Three bosons in a triple well, in one dimension

Three bosons (ħ = m = 1) move in the continuum on the whole line, in the potential v(x) = −6 exp(−(x + 2.5)²) − 6 exp(−x²) − 6.5 exp(−(x − 2.5)²). They have the softened dipolar repulsion w(r) = 1/(r² + 1)^(3/2). E is the lowest level, and E′ the second level.

Bounds, including those on v, orbital energies and Onsager's cost, are rounded outwards (lower ones down, upper ones up). Gaps and the percentage recovered come from the printed numbers.

Cutting the line at ±6 with Neumann conditions can only lower E, and v ≥ −0.001 outside. With one, two or three particles out there, their repulsion dropped and the rest bounded as below, the energy is at least −9.536 − 0.001 = −9.537, −4.954 − 2 × 0.001 = −4.956 or −3 × 0.001 = −0.003. So a lower bound for |x| < 6 holds on the whole line, up to −9.537.

Inside the cuts, orbitals 1 to 3 have energies of at least −4.954, −4.615, −4.479. Dropping w gives E ≥ −3 × 4.954 = −14.862.

Onsager: w is positive definite, so the three particles with countercharges 0.6, 0.7 and 1.1 at −2.5, 0 and 2.5 have energy ≥ 0, self-terms included. In place of their repulsion, v gains 0.6w(|x + 2.5|) + 0.7w(|x|) + 1.1w(|x − 2.5|), at a cost of ½(3 + 0.6² + 0.7² + 1.1²)w(0) + 1.19w(2.5) + 0.66w(5) ≤ 2.596. The new levels inside the cuts give E ≥ −3 × 4.058 − 2.596 = −14.770, recovering 10% of w's effect (about 0.911).

A preliminary trial state gives E ≤ −13.95. Bazley's inequality w ≥ P[P(w + c)⁻¹P]⁻¹P − c holds for any projection P and shift c > 0. If P keeps the orbital products with energy under the cutoff −13.95 + 3c, all others stay at or above −13.95, and a finite matrix gives the bound. Projected singly, the pairs in the orbitals (1,1,1), even or odd under exchange, would trade means for harmonic means:
pair | number | ⟨w⟩ | 1/⟨1/(w + 0.7)⟩ − 0.7
(1,1) even | 3 | 0.692 | 0.623
First order is about −14.862 + 3 × 0.692 ≈ −12.786. The cutoff −11.85 keeps 14 states and gives −13.959. The best trial state's main configurations in the first eight orbitals have these uncertified weights.
orbitals | energy | in that matrix's lowest state | in the best trial state
(1,2,2) | −4.954 − 2 × 4.615 = −14.184 | 0.3748 | 0.3945
(1,3,3) | −4.954 − 2 × 4.479 = −13.912 | 0.1696 | 0.1814
(1,1,2) | −2 × 4.954 − 4.615 = −14.523 | 0.2026 | 0.1749
(1,1,3) | −2 × 4.954 − 4.479 = −14.387 | 0.1318 | 0.1220
(1,2,3) | −4.954 − 4.615 − 4.479 = −14.048 | 0.0997 | 0.1046
(2,2,2) | −3 × 4.615 = −13.845 | 0.0121 | 0.0127
(2,3,3) | −4.615 − 2 × 4.479 = −13.573 | 0.0037 | 0.0040
all others | – | 0.0057 | 0.0059

Rayleigh–Ritz with walls at ±6 gives upper bounds, and gaps are relative to w's effect, 0.911.
c | cutoff | Neumann states | lower | upper | gap | time
0.7 | −11.85 | 14 | −13.959 | −13.947 | 1.3% | 50 ms
1.5 | −9.45 | 42 | −13.9528 | −13.9503 | 0.27% | 60 ms
3 | −4.95 | 170 | −13.95125 | −13.95099 | 0.029% | 0.10 s
7 | 7.05 | 1050 | −13.951065 | −13.951054 | 0.0012% | 1.1 s
At the fixed cutoff −4.95, c = 0.15 gives −13.95276, c = 1.5 gives −13.95144, c = 3 gives −13.95125 and c = 3.3 gives only the omitted states' −4.95 − 3 × 3.3 = −14.85. Altogether −13.951065 ≤ E ≤ −13.951054.

The same method encloses the other states.
state | bound without w (inside the cuts) | main orbitals and weight | lower | upper | minus E
second level | −14.523 | (1,1,2), 69% | −13.704543 | −13.704473 | [0.246511, 0.246592]
third level | −14.387 | (1,1,3), 82% | −13.601631 | −13.601557 | [0.349423, 0.349508]

Other repulsions give:
w | E | E′ − E
0.1/(r² + 1)^(3/2) | [−14.65930, −14.65927] | [0.22932, 0.22936]
0.25/(r² + 1)^(3/2) | [−14.40347, −14.40341] | [0.12958, 0.12970]
0.5/(r² + 1)^(3/2) | [−14.16431, −14.16421] | [0.11189, 0.11208]
1.5/(r² + 1)^(3/2) | [−13.84972, −13.84969] | [0.50891, 0.50949]